Raising a lower bound with cutting planes, one fixed square at a time: the π electrons of vinyl chloride with its C2–Cl bond stretched to 2.45 Å

Vinyl chloride (C₂H₃Cl, SMILES C=CCl, with its heavy atoms numbered from the left), with its C2–Cl bond stretched from 1.72 to 2.45 Å. Bond lengths in Å: C1–C2 1.32. We keep 4 electrons in 3 delocalized RHF/cc-pVDZ orbitals, named by their main parts, and freeze the other 28. Filled in the mean field: 1 = p(C1) + p(C2) + p(Cl), 2 = p(Cl). Empty: 3 = p(C1) − p(C2).

Let a_p and b_p remove an up and a down electron from orbital p, and E_pq = a_p†a_q + b_p†b_q. Then H = Σ h_pq E_pq + ½ Σ (pq|rs) (E_pq E_rs − δ_qr E_ps) is defined by these rounded integrals, with h_pq = h_qp and (pq|rs) = (qp|rs) = (rs|pq). Any others are set to zero. That can drop small repulsion integrals, apart from their mean field, which we add to h. With that and the rounding, this H is only a model of the active space. Energies are in millihartree.
h11 = −1285, h22 = −1280, h33 = −964, h12 = −21, h13 = 56, h23 = −24
(11|11) = 382, (11|22) = 269, (11|33) = 417, (22|22) = 422, (22|33) = 231, (33|33) = 503
(12|12) = 91, (13|13) = 112, (23|23) = 27
(11|12) = −67, (11|13) = −19, (22|12) = 88, (22|13) = −11, (22|23) = 20, (33|12) = −111, (33|23) = −15
(12|13) = −4, (12|23) = 14, (13|23) = −53

E₀ is the lowest energy of this finite-basis H for N↑ = 2 up and N↓ = 2 down electrons. Write u_p = a_p†a_p and d_p = b_p†b_p for the occupations. ⟨H⟩ is linear in the moments, the expectation values of normal-ordered products, which make up the reduced density matrices (RDMs). As H is real, we can take the state to be real, so that a product and its adjoint have the same moment. We also average every state over exchanging up and down, so that ⟨d1⟩ = ⟨u1⟩ and so on. Minimizing ⟨H⟩ over all values of the moments that meet a chosen set of necessary conditions is a semidefinite program, and gives a lower bound (the variational 2-RDM method, or bootstrap).

The N-representability conditions that we impose are:
- Sum rules: ⟨(N↑ − 2)X⟩ = ⟨(N↓ − 2)X⟩ = 0, where X is 1, a_p†a_q or b_p†b_q.
- Box bounds: a product of occupations has a moment between 0 and 1, and any other moment is within ±0.5.
- ⟨A†A⟩ ≥ 0 for each single operator A that is a product of one or two creators or annihilators.
- The square O†O has ⟨O†O⟩ ≥ 0 for every real combination O of the operators in a chosen basis, so that their moment matrix ⟨A†B⟩ is positive semidefinite. It has a block for each way of changing N↑ and N↓, up to exchanging them: a†a (with b†b and 1), a†b, aa, ba, a†a†, a†b†, a and a†. Complete blocks give the P (pair), Q (hole pair) and G (particle–hole) conditions. With only two holes, Q alone would already be exact.

This H is small enough to diagonalize, so we do that first. To make a trial state, we take the main kets of the exact lowest state, and optimize and round their amplitudes. This trial state, which we don't normalize, gives an upper bound. In its kets, pq creates the singlet pair a_p†b_q† + a_q†b_p†, and pp creates a_p†b_p†.
ψ = 50|11 22⟩ − 8|22 33⟩ − 4|12 33⟩ − 2|11 33⟩
Its energy is U ≈ −3459.974, and its correlation energy, counted from its first ket, is 28. The orbitals hold 1.94, 1.98 and 0.08 electrons. By the gap we mean U minus the lower bound, and by a gain or loss a rise or fall of the lower bound. We also solve with complete blocks beforehand, and use that bound and E₀ to judge our progress and decide when to stop.

We start with an empty basis. The bound is then −4924.

Instead of enlarging the basis, we now add cutting planes: single conditions ⟨O†O⟩ ≥ 0, in which O has up to 4 terms with fixed coefficients. The problem is then a linear program. The most violated cut on a few operators is the lowest eigenvector of their moment matrix at the minimizer. We also try 1 − θ times that matrix plus θ times the trial state's, which favours an O that nearly annihilates ψ. The eigenvectors are scaled and rounded to integers.

If the square averages to −v at the minimizer and to s in ψ, then moving the minimizer a fraction v/(v + s) of the way to ψ satisfies the cut. So its gain has the ceiling gap × v/(v + s). At each step we search all the operators, in the basis or not, for small sets that give a violated cut, and shortlist up to ten by cheap estimates that use ψ. We make their cuts for θ = 0, 0.5, 0.8 and 0.95, and discard any that the minimizer satisfies. We try the rest by solving again, and keep the best. Those that we show or work through are picked afterwards: the winner, and a random sample that favours cuts from the same set. Choices are made before rounding, and ties or very near ties are broken arbitrarily. Gains, losses and computed bounds follow from the rounded gaps, so a very small gain or loss shows as zero. Moments, matrix entries, weights and other diagnostics are each rounded from unrounded values, so they can disagree in the last digits, or show as zero when small. Numbers are computed in floating point unless they are called proved. Proved bounds are rounded outwards, and the windows between them come from the printed numbers, as do percentages. By the minimizer we mean the optimal moments, taken near their analytic centre if they aren't unique.

The dual solution is a certificate: it writes ⟨H⟩ as the bound plus nonnegative terms, such as weighted squares. A term's slack is its value in ψ, so the slacks add up to the gap and show where the bound, or ψ, falls short. In a tight certificate, an operator's square can therefore have a large weight only if the operator nearly annihilates ψ. A certificate's split into squares isn't unique, so squares that we quote in different places can come from different splits.

Step 1. The gap is 1464. We try 8 cuts, and show 4.
Terms with most slack, taking at most one from each block: 602(0.5 − ⟨d3a1†a2⟩) has 292; 426(0.5 − ⟨d1a1†a2⟩) has 212; 224(0.5 + ⟨a1†b3†b1a3⟩) has 112.
The minimizer has ⟨d3a1†a2⟩ = 0.5 (0.02 in ψ; coefficient −444 in ⟨H⟩, counting every term with this moment) and ⟨a1†b2†b1a2⟩ = −0.5 (0.01 in ψ; coefficient 182 in ⟨H⟩). For A = a2†a1, B = u3, C = b1†b2 and D = b2†b1,
⟨A†A⟩ = ⟨u1⟩ − ⟨u1u2⟩ = 0
⟨A†B⟩ = ⟨u3a1†a2⟩ = 0.25, ⟨B†B⟩ = ⟨u3⟩ = 0
⟨A†C⟩ = ⟨a1†b1†b2a2⟩ = −0.5, ⟨B†C⟩ = ⟨d3a1†a2⟩ = 0.5, ⟨C†C⟩ = ⟨u2⟩ − ⟨u1u2⟩ = 0
⟨A†D⟩ = ⟨a1†b2†b1a2⟩ = −0.5, ⟨B†D⟩ = ⟨d3a1†a2⟩ = 0.5, ⟨C†D⟩ = 0, ⟨D†D⟩ = ⟨u1⟩ − ⟨u1u2⟩ = 0
In ψ, these entries are 0.01; 0.015, 0.04; 0.01, 0.02, 0.03; 0.01, 0.02, 0, 0.01.
θ | O | ⟨O†O⟩ | in ψ | ceiling | gain
0 | A − B + C + D | −4.5 | 0.02 | 1458 | 424
0.5 | b3a1 − b3a2 | −1.0 | 0.01 | 1450 | 301
0.95 | b3a1 + b1a3 − b2a3 | −3.0 | 0.02 | 1454 | 324
0.8 | a1†b2† + a2†b2† + a2†b3† | −4.0 | <0.01 | 1464 | 136
We keep the square of a2†a1 − u3 + b1†b2 + b2†b1. Since b2†b1 puts an electron into the nearly full p(Cl), it nearly annihilates ψ, and its square averages to only 0.0077 there.

Step 2. The gap is 1040. We try 9 cuts, and show 5.
Terms with most slack: 314(0.5 + ⟨d2a1†a2⟩) has 161; 306(0.5 − ⟨d1a1†a2⟩) has 152; 224(0.5 + ⟨a1†b3†b1a3⟩) has 112.
The minimizer has ⟨d2a1†a2⟩ = −0.5 (0.01 in ψ; coefficient 352 in ⟨H⟩) and ⟨d1a1†a2⟩ = 0.5 (0.00 in ψ; coefficient −268 in ⟨H⟩). For A = u1, B = u2 and C = b1†b2,
⟨A†A⟩ = ⟨u1⟩ = 1
⟨A†B⟩ = ⟨u1u2⟩ = 1, ⟨B†B⟩ = ⟨u2⟩ = 1
⟨A†C⟩ = ⟨d1a1†a2⟩ = 0.5, ⟨B†C⟩ = ⟨d2a1†a2⟩ = −0.5, ⟨C†C⟩ = ⟨u2⟩ − ⟨u1u2⟩ = 0
In ψ, these entries are 0.97; 0.96, 0.99; 0.00, 0.01, 0.03.
θ | O | ⟨O†O⟩ | in ψ | ceiling | gain
0 | A − B − C | −2.0 | 0.09 | 995 | 308
0.95 | 2 b2†b1 − u1 + u2 | −4.0 | 0.11 | 1012 | 308
0.95 | a1†a2 + a2†a3 − d1 + d2 | −4.0 | 0.10 | 1015 | 80
0.8 | a1†b2 + a2†b1 − a2†b2 + a3†b3 | −6.4 | 0.04 | 1034 | 219
0.95 | a2†b2† + a2†b3† + a3†b2† | −4.0 | <0.01 | 1040 | 80
We keep the square of u1 − u2 − b1†b2. To see why u1 and u2 go together, note that u1|11 22⟩ = u2|11 22⟩. So this ket of ψ is annihilated by u1 − u2. Its square averages to 0.038 in ψ, against 1.0 for u1 alone.

Step 3. The gap is 732. We try 8 cuts, and show 4.
The minimizer has ⟨a1†b3†b2a3⟩ = 0.5 (0.00 in ψ; coefficient −212 in ⟨H⟩) and ⟨d3a1†a3⟩ = −0.5 (0.00 in ψ; coefficient 0 in ⟨H⟩). For A = b3a2, B = b1a3 and C = b3a3,
⟨A†A⟩ = ⟨u2d3⟩ = 0
⟨A†B⟩ = ⟨a1†b3†b2a3⟩ = 0.5, ⟨B†B⟩ = ⟨u1d3⟩ = 0
⟨A†C⟩ = ⟨d3a2†a3⟩ = 0.5, ⟨B†C⟩ = ⟨d3a1†a3⟩ = −0.5, ⟨C†C⟩ = ⟨u3d3⟩ = 0
In ψ, these entries are 0.03; 0, 0.01; 0, 0, 0.04.
θ | O | ⟨O†O⟩ | in ψ | ceiling | gain
0 | A − B − C | −3.0 | 0.08 | 713 | 112
0 | a1†b1 + a2†b2 − a3†b3 | −3.0 | 0 | 732 | 81
0 | b3a1 + b1a3 − b2a3 + b3a3 | −6.0 | 0.05 | 726 | 142
0.5 | a1†b3† − a2†b3† + a3†b1† − a3†b2† | −6.0 | 0 | 732 | 90
We keep the square of b3a1 + b1a3 − b2a3 + b3a3. Since b3a3 takes an electron from the nearly empty p(C1) − p(C2), it nearly annihilates ψ, and its square averages to only 0.038 there.

Step 4. The gap is 590. We try 13 cuts, and show 5.
Terms with most slack: 212(0.5 − ⟨a1†b2†b3a3⟩) has 90; 224(0.5 + ⟨a1†b1†b3a3⟩) has 78; 138(0.5 − ⟨d3a1†a3⟩) has 69.
The minimizer has ⟨a1†b3†b1a3⟩ = −0.5 (0.00 in ψ; coefficient 224 in ⟨H⟩) and ⟨a1†b3†b2a3⟩ = 0.5 (0.00 in ψ; coefficient −212 in ⟨H⟩). For A = b3a1, B = b3a2 and C = b1a3,
⟨A†A⟩ = ⟨u1d3⟩ = 0
⟨A†B⟩ = ⟨d3a1†a2⟩ = 0.25, ⟨B†B⟩ = ⟨u2d3⟩ = 0
⟨A†C⟩ = ⟨a1†b3†b1a3⟩ = −0.5, ⟨B†C⟩ = ⟨a1†b3†b2a3⟩ = 0.5, ⟨C†C⟩ = ⟨u1d3⟩ = 0
In ψ, these entries are 0.01; 0.015, 0.03; 0, 0, 0.01.
θ | O | ⟨O†O⟩ | in ψ | ceiling | gain
0 | A − B + C | −2.5 | 0.02 | 585 | 88
0.5 | 2 a2†a3 + 2 b1†b2 + 2 b2†b3 − a3†a1 | −11 | 0.8 | 550 | 64
0.5 | a1†b2 + a1†b3 + a2†b1 + a3†b3 | −6.2 | 0.04 | 586 | 76
0.5 | b3a1 + b1a3 − b2a3 | −2.5 | 0.02 | 585 | 88
0.8 | a1†b2† − a1†b3† + a3†b2† | −3.7 | 0.01 | 588 | 78
We keep the square of b3a1 − b3a2 + b1a3.

Step 5. The gap is 502. We try 20 cuts, and show 8.
The minimizer has ⟨a1†b2†b3a2⟩ = −0.5 (0.00 in ψ; coefficient 56 in ⟨H⟩) and ⟨d2a2†a3⟩ = −0.5 (0.00 in ψ; coefficient 80 in ⟨H⟩). For A = a2†b2, B = a2†b3 and C = a3†b1,
⟨A†A⟩ = ⟨u2⟩ − ⟨u2d2⟩ = 0
⟨A†B⟩ = ⟨a2†a3⟩ − ⟨d2a2†a3⟩ = 0.75, ⟨B†B⟩ = ⟨u3⟩ − ⟨u2d3⟩ = 0
⟨A†C⟩ = −⟨a1†b2†b3a2⟩ = 0.5, ⟨B†C⟩ = −⟨a1†b2†b3a3⟩ = −0.5, ⟨C†C⟩ = ⟨u1⟩ − ⟨u1d3⟩ = 0.11
In ψ, these entries are 0.006; 0, 0.008; 0, −0.077, 0.96.
θ | O | ⟨O†O⟩ | in ψ | ceiling | gain
0 | A − B − C | −3.4 | 0.82 | 404 | 105
0.5 | 2A − 2B − C | −10 | 0.7 | 469 | 106
0.8 | 3A − 3B − C | −19 | 0.6 | 487 | 90
0.95 | 5A − 5B − C | −47 | 0.5 | 497 | 76
0 | a1†b1 − a2†b2 + a2†b3 + a3†b1 | −5.9 | 0.84 | 439 | 52
0.8 | 3 b3a3 − 2 b3a2 − 2 b2a3 + b1a1 | −19 | 0.6 | 487 | 47
0 | b1a1 − b2a3 + b3a3 | −2.4 | 0.72 | 386 | 31
0.95 | a1†b2† + a2†b1† + a2†b3† + a3†b2† | −6.5 | 0.02 | 500 | 61
We keep the square of 2 a2†b2 − 2 a2†b3 − a3†b1.

Step 6. The gap is 396. We try 25 cuts, and show 8.
Terms with most slack: 224(0.5 + ⟨a1†b1†b3a3⟩) has 78; 156(0.5 − ⟨a1†b2†b3a3⟩) has 66.
The minimizer has ⟨d1a2†a3⟩ = −0.5 (0.00 in ψ; coefficient 0 in ⟨H⟩) and ⟨d2a1†a3⟩ = −0.5 (0.00 in ψ; coefficient −44 in ⟨H⟩). For A = a2†b1, B = a2†b3 and C = a3†b1,
⟨A†A⟩ = ⟨u1⟩ − ⟨u1d2⟩ = 0
⟨A†B⟩ = ⟨a1†a3⟩ − ⟨d2a1†a3⟩ = 0.62, ⟨B†B⟩ = ⟨u3⟩ − ⟨u2d3⟩ = 0
⟨A†C⟩ = −⟨d1a2†a3⟩ = 0.5, ⟨B†C⟩ = −⟨a1†b2†b3a3⟩ = −0.5, ⟨C†C⟩ = ⟨u1⟩ − ⟨u1d3⟩ = 0.11
In ψ, these entries are 0.00; 0, 0.01; 0, −0.077, 0.96.
θ | O | ⟨O†O⟩ | in ψ | ceiling | gain
0 | A − B − C | −3.1 | 0.82 | 313 | 35
0.5 | 2A − 2B − C | −8.9 | 0.69 | 368 | 35
0.8 | 3A − 3B − C | −17 | 0.6 | 383 | 30
0.95 | 6A − 6B − C | −57 | 0.4 | 393 | 25
0.5 | 2 a2†a3 + 2 b2†b3 + a1†a2 | −5.6 | 0.09 | 390 | 38
0.8 | 3 a1†b3 − 2 a1†b2 + 2 a2†b1 − a3†b1 | −24 | 0.5 | 388 | 29
0.5 | 2 a1†b3 − a3†b1 | −1.9 | 0.47 | 317 | 75
0.95 | 3 a1†b1† − 3 a2†b1† − 3 a2†b3† + a3†b3† | −35 | 0.1 | 395 | 44
We keep the square of 2 a1†b3 − a3†b1.

Step 7. The gap is 321. We try 15 cuts, and show 5.
The minimizer has ⟨a1†b3†b2a2⟩ = −0.5 (0.00 in ψ; coefficient 56 in ⟨H⟩) and ⟨a1†b2†b1a2⟩ = −0.5 (0.01 in ψ; coefficient 182 in ⟨H⟩). For A = a1†a2, B = a2†a3, C = b1†b2 and D = b2†b3,
⟨A†A⟩ = ⟨u2⟩ − ⟨u1u2⟩ = 0.17
⟨A†B⟩ = 0, ⟨B†B⟩ = ⟨u3⟩ − ⟨u2u3⟩ = 0
⟨A†C⟩ = ⟨a1†b2†b1a2⟩ = −0.5, ⟨B†C⟩ = ⟨a1†b3†b2a2⟩ = −0.5, ⟨C†C⟩ = ⟨u2⟩ − ⟨u1u2⟩ = 0.17
⟨A†D⟩ = ⟨a1†b3†b2a2⟩ = −0.5, ⟨B†D⟩ = ⟨a2†b3†b2a3⟩ = −0.5, ⟨C†D⟩ = 0, ⟨D†D⟩ = ⟨u3⟩ − ⟨u2u3⟩ = 0
In ψ, these entries are 0.03; 0, 0.008; 0.006, 0, 0.03; 0, 0, 0, 0.01.
θ | O | ⟨O†O⟩ | in ψ | ceiling | gain
0 | A + B + C + D | −3.7 | 0.09 | 313 | 48
0.95 | 2B + 2D + A + C | −8.7 | 0.14 | 316 | 58
0.8 | 2 a2†a3 + 2 b2†b3 + a1†a2 | −5.8 | 0.09 | 316 | 40
0.5 | 2 a2†a3 + b1†b2 + b2†b3 | −3.8 | 0.07 | 315 | 52
0.8 | a1†b3 + a2†b1 − a2†b3 | −3.0 | 0.07 | 314 | 31
We keep the square of 2 a2†a3 + 2 b2†b3 + a1†a2 + b1†b2.

Step 8. The gap is 262.5. We try 16 cuts, and show 5.
The minimizer has ⟨d3a1†a2⟩ = −0.5 (0.02 in ψ; coefficient −444 in ⟨H⟩) and ⟨d1a1†a3⟩ = 0.5 (0.00 in ψ; coefficient −76 in ⟨H⟩). For A = a1†b1†, B = a1†b2†, C = a1†b3† and D = a2†b3†,
⟨A†A⟩ = 1 − 2⟨u1⟩ + ⟨u1d1⟩ = 0
⟨A†B⟩ = −⟨a1†a2⟩ + ⟨d1a1†a2⟩ = 0.25, ⟨B†B⟩ = 1 − ⟨u1⟩ − ⟨u2⟩ + ⟨u1d2⟩ = 0
⟨A†C⟩ = −⟨a1†a3⟩ + ⟨d1a1†a3⟩ = 0.375, ⟨B†C⟩ = −⟨a2†a3⟩ + ⟨d1a2†a3⟩ = −0.75, ⟨C†C⟩ = 1 − ⟨u1⟩ − ⟨u3⟩ + ⟨u1d3⟩ = 0
⟨A†D⟩ = ⟨a1†b1†b3a2⟩ = 0.5, ⟨B†D⟩ = ⟨a1†b2†b3a2⟩ = −0.25, ⟨C†D⟩ = −⟨a1†a2⟩ + ⟨d3a1†a2⟩ = −0.75, ⟨D†D⟩ = 1 − ⟨u2⟩ − ⟨u3⟩ + ⟨u2d3⟩ = 0
In ψ, these entries are 0.025; −0.012, 0.01; 0, 0, 0; 0, 0, 0, 0.
θ | O | ⟨O†O⟩ | in ψ | ceiling | gain
0 | A − B − C − D | −5.7 | 0.06 | 260 | 46.8
0.95 | 2C + 2D − A + B | −14 | 0.1 | 261 | 53.5
0 | 2 a2†b3 + a3†b1 | −1.0 | 0.68 | 156 | 39.0
0 | a1†b1† − a1†b3† − a2†b3† | −3.2 | 0.02 | 261 | 28.1
0 | a1†b1† − a2†b1† − a3†b1† − a3†b2† | −5.7 | 0.06 | 260 | 46.8
We keep the square of 2 a1†b3† + 2 a2†b3† − a1†b1† + a1†b2†.

Step 9. The gap is 209.0. We try 21 cuts, and show 8.
Terms with most slack: 159(0.5 − ⟨a1†b2†b3a3⟩) has 67; 54(0.5 + ⟨a2†b2†b3a3⟩) has 25; the square of a1†b3 − 0.5 a3†b1 with weight 202 has 24.
The minimizer has ⟨a1†b2†b3a3⟩ = 0.5 (0.08 in ψ; coefficient −212 in ⟨H⟩) and ⟨u1⟩ = 0.25 (0.97 in ψ). For A = a2†b3 and B = a3†b1,
⟨A†A⟩ = ⟨u3⟩ − ⟨u2d3⟩ = 0
⟨A†B⟩ = −⟨a1†b2†b3a3⟩ = −0.5, ⟨B†B⟩ = ⟨u1⟩ − ⟨u1d3⟩ = 0
In ψ, these entries are 0.0077; −0.077, 0.962.
θ | O | ⟨O†O⟩ | in ψ | ceiling | gain
0 | A + B | −1.0 | 0.82 | 115 | 12.9
0.5 | 2A + B | −2.0 | 0.68 | 156 | 52.1
0.8 | 4A + B | −4.0 | 0.47 | 187 | 64.7
0.95 | 8A + B | −8.0 | 0.22 | 203 | 34.6
0 | a2†a3 − b3†b1 | −0.75 | 0.82 | 100 | 12.9
0.95 | 8 b2†b3 − a3†a1 | −7.7 | 0.22 | 203 | 2.4
0 | a1†b2† − a3†b3† | −1.0 | 0.81 | 115 | 12.9
0.8 | 4 a2†b1† − a3†b3† | −4.0 | 0.44 | 188 | 64.7
We keep the square of 4 a2†b3 + a3†b1.

Step 10. The gap is 144.3. We try 13 cuts, and show 7.
Terms with most slack: the square of a1†b3 − 0.5 a3†b1 with weight 223 has 26; 54(0.5 + ⟨a2†b2†b3a3⟩) has 25; the square of u1 − u2 − b1†b2 with weight 149 has 13.
The minimizer has ⟨a2†b2†b3a3⟩ = −0.5 (−0.04 in ψ; coefficient 54 in ⟨H⟩) and ⟨u3⟩ = 0.64 (0.04 in ψ). For A = a2†b2† and B = a3†b3†,
⟨A†A⟩ = 1 − 2⟨u2⟩ + ⟨u2d2⟩ = 0
⟨A†B⟩ = ⟨a2†b2†b3a3⟩ = −0.5, ⟨B†B⟩ = 1 − 2⟨u3⟩ + ⟨u3d3⟩ = 0.364
In ψ, these entries are 0.00154; −0.0385, 0.962.
θ | O | ⟨O†O⟩ | in ψ | ceiling | gain
0 | 3A + 2B | −4.5 | 3.4 | 82 | 16.0
0.5 | 3A + B | −2.6 | 0.74 | 112 | 22.8
0.8 | 5A + B | −4.6 | 0.62 | 127 | 24.8
0.95 | 13A + B | −13 | 0.2 | 142 | 23.8
0.5 | 3 a2†a3 − 3 b2†b1 + b3†b2 | −7.5 | 0.87 | 129 | 10.7
0.95 | a1†b2† − a2†b1† − a2†b3† + a3†b2† | −4.6 | 0 | 144 | 2.9
0.95 | a2†b2† + a3†b2† | −0.55 | 0.002 | 144 | 14.6
We keep the square of 5 a2†b2† + a3†b3†.

Step 11. The gap is 119.5. We try 9 cuts, and show 5.
The minimizer has ⟨u2d2⟩ = 0.57 (0.99 in ψ) and ⟨u3⟩ = 0.43 (0.04 in ψ). For A = a2†b2† and B = a2†b3†,
⟨A†A⟩ = 1 − 2⟨u2⟩ + ⟨u2d2⟩ = 0
⟨A†B⟩ = −⟨a2†a3⟩ + ⟨d2a2†a3⟩ = −0.286, ⟨B†B⟩ = 1 − ⟨u2⟩ − ⟨u3⟩ + ⟨u2d3⟩ = 0
In ψ, these entries are 0.002; 0, 0.
θ | O | ⟨O†O⟩ | in ψ | ceiling | gain
0 | A + B | −0.57 | 0.002 | 119 | 14.8
0.5 | a1†b2† − a2†b3† | −0.79 | 0.006 | 119 | 10.1
0 | a1†b3† + a2†b2† + a3†b1† | −3.0 | <0.01 | 120 | 2.5
0.95 | 3 a3†b2† − 2 a2†b1† | −5.1 | 0.02 | 119 | 11.2
0.95 | a2†b2† + a3†b2† | −0.57 | 0.002 | 119 | 14.8
We keep the square of a2†b2† + a2†b3†.

Steps 12 to 26, showing only what we keep:
step | gap | θ | O | ⟨O†O⟩ | in ψ | ceiling | gain
12 | 104.7 | 0.95 | 2 a3†b1† − a1†b2† | −1.8 | 0.01 | 104 | 7.1
13 | 97.6 | 0 | a1†b2 − a2†b3 − a3†b1 − a3†b3 | −4.9 | 0.84 | 83 | 9.2
14 | 88.4 | 0.95 | 2 a2†b2† + a1†b1† | −1.8 | 0.06 | 86 | 5.8
15 | 82.6 | 0 | a1†b1 + a2†b1 | −0.77 | 0.002 | 82 | 4.2
16 | 78.4 | 0 | a1†b1† − a1†b3† + a2†b2† − a3†b1† | −5.1 | 0.04 | 78 | 4.9
17 | 73.5 | 0 | a1†b2† + a2†b1† + a2†b2† | −1.9 | 0.01 | 73 | 3.9
18 | 69.6 | 0.95 | 2 a2†b3† + a1†b2† | −0.50 | 0.006 | 69 | 1.4
19 | 68.2 | 0 | a1†a2 − b1†b2 | −0.63 | 0.049 | 63 | 2.5
20 | 65.7 | 0 | 4 a1†b1† + a3†b3† | −1.0 | 0.12 | 59 | 24.3
21 | 41.4 | 0 | a1†b1 + a2†b2 | −0.22 | 0 | 41 | 3.7
22 | 37.7 | 0 | a1†a3 + b2†b1 | −1.0 | 0.04 | 36 | 0.5
23 | 37.2 | 0 | a1†a3 + b1†b3 | −1.0 | 0.06 | 35 | 3.0
24 | 34.2 | 0 | 3 b1†b3 + 2 u1 − 2 u2 | −9.0 | 0.43 | 33 | 0.8
25 | 33.4 | 0 | 7 a1†b2† − a3†b3† | −0.75 | 0.19 | 26.6 | 11.1
26 | 22.28 | 0.95 | 21 a2†b2† + a3†b3† | −3.2 | 0.02 | 22.1 | 4.11

With 26 cuts, the bound is −3478.14 and the gap is 18.17. We stop here to keep the program small. These are the cuts' weights in the final certificate, and what each is now worth:
step | gain when added | weight now | loss if removed now
1 | 424 | 35 | 104.1
2 | 308 | 0.35 | 0.00
3 | 142 | 12 | 18.7
4 | 88 | 96 | 108.9
5 | 106 | 0 | 0.00
6 | 75 | 0 | 0.00
7 | 58 | 6.7 | 53.0
8 | 53.5 | 8.2 | 36.9
9 | 64.7 | 0 | 0.00
10 | 24.8 | 0 | 0.00
11 | 14.8 | 56 | 23.6
12 | 7.1 | 4.0 | 8.00
13 | 9.2 | 2.0 | 2.15
14 | 5.8 | 28 | 43.7
15 | 4.2 | 48 | 26.8
16 | 4.9 | 0.50 | 0.22
17 | 3.9 | 126 | 54.5
18 | 1.4 | 5.8 | 3.71
19 | 2.5 | 11 | 0.00
20 | 24.3 | 28 | 34.4
21 | 3.7 | 66 | 9.03
22 | 0.5 | 6.3 | 4.50
23 | 3.0 | 3.5 | 3.50
24 | 0.8 | 0.11 | 0.64
25 | 11.1 | 15 | 14.9
26 | 4.11 | 1.3 | 4.11
Putting the cuts' terms into the basis instead (32 more operators), so that the solver can choose the coefficients, leaves a gap of 0.038.

For comparison, we can always take the most violated cut that we find, with θ = 0. That gives these cuts and gaps: a1†b2† + a2†b1† + a2†b2† + a2†b3† → 1205; a1†b2† + a1†b3† + a2†b2† − a3†b2† → 1000; b3a1 − b3a2 + b1a3 − b2a3 → 817; a2†b1 − a2†b2 + a2†b3 → 731; a1†b1 + a1†b3 + a2†b3 − a3†b3 → 639; a1†b3† − a2†b2† + a3†b1† − a3†b3† → 606; a1†b2† − a2†b1† − a2†b3† + a3†b2† → 586; a1†a3 + a2†a3 + b1†b3 + b2†b3 → 485; a1†b1† − a1†b3† + a2†b2† − a3†b1† → 453; a1†b2 + a1†b3 + a2†b2 + a3†b3 → 324. After as many cuts, the search above had 119.5.

Completing every block, which gives all of P, Q and G, would leave a gap of 0.038. Adding the T1 and T2 conditions as well, ⟨O†O + OO†⟩ ≥ 0 for every cubic O, would leave 0.038.

For a proof in whole numbers, we take the conditions that we chose, and leave out operators or split blocks wherever that loses little. We then search for whole numbers near their sum-of-squares certificate for 4⟨H⟩, by lattice reduction and simulated annealing, having found nothing good enough for ⟨H⟩ or 2⟨H⟩.

Single squares, with |O|² = O†O: 138|a2†a1 − u3 + b1†b2 + b2†b1|² + 27|2 a2†a3 + 2 b2†b3 + a1†a2 + b1†b2|² + 20|a1†a3 + b2†b1|² + 14|a1†a3 + b1†b3|² + 203|a1†b1 + a2†b1|² + 10|a1†b2 − a2†b3 − a3†b1 − a3†b3|² + 304|a1†b1 + a2†b2|² + 385|b3a1 − b3a2 + b1a3|² + 49|b3a1 + b1a3 − b2a3 + b3a3|² + 571|a2†b3†|² + 674|a1†b3†|² + 280|a1†b1†|² + 31|2 a1†b3† + 2 a2†b3† − a1†b1† + a1†b2†|² + 222|a2†b2† + a2†b3†|² + 16|2 a3†b1† − a1†b2†|² + 113|2 a2†b2† + a1†b1†|² + 112|4 a1†b1† + a3†b3†|² + 503|a1†b2† + a2†b1† + a2†b2†|² + 25|2 a2†b3† + a1†b2†|² + 59|7 a1†b2† − a3†b3†|² + 5|21 a2†b2† + a3†b3†|²
Sum rules: (N↑ − 2)(−1108 + 1287 u1 − 652 a1†a2 − 400 a1†a3 + 647 u2 + 64 a2†a3 + 1201 u3 − 181 d1 − 604 b1†b2 − 176 b1†b3 − 1390 d2 − 124 b2†b3 + 1797 d3)
Subtract the averages of all these from 4⟨H⟩. For example, these coefficients of 4⟨H⟩ split as follows:
⟨a1†a2⟩: −336 = −2198 (single squares) + 1860 (sum rules) + 2 (remainder)
⟨u3a1†a2⟩: −928 = −276 (single squares) − 652 (sum rules)
⟨d2a1†a2⟩: 1408 = 2012 (single squares) − 604 (sum rules)
⟨d3a1†a2⟩: −1776 = −1172 (single squares) − 604 (sum rules)
⟨a1†b1†b3a3⟩: 896 = 896 (single squares)
⟨a1†b2†b3a3⟩: −848 = −846 (single squares) − 2 (remainder)
⟨a2†b2†b3a3⟩: 216 = 210 (single squares) + 6 (remainder)
The remainder is −13838 − 21⟨u2⟩ − 22⟨u1u2⟩ − 33⟨u1d2⟩ + 2⟨a1†a2⟩ − 4⟨d1a1†a3⟩ + 2⟨d3a2†a3⟩ − 12⟨a1†b3†b2a2⟩ − 2⟨a1†b2†b3a3⟩ + 6⟨a2†b2†b3a3⟩, which by the box bounds is at least −13928.
So E₀ ≥ −13928/4. The computed bound was −3478.14, so this shorter proof gives up 3.86.

With the trial state, we have proved −3482.00 ≤ E₀ ≤ −3459.97, a window of 22.03, or 79% of ψ's correlation energy. Our earlier diagonalization gave E₀ ≈ −3460.01, so the lower bound is off by 21.99 and the upper by 0.04.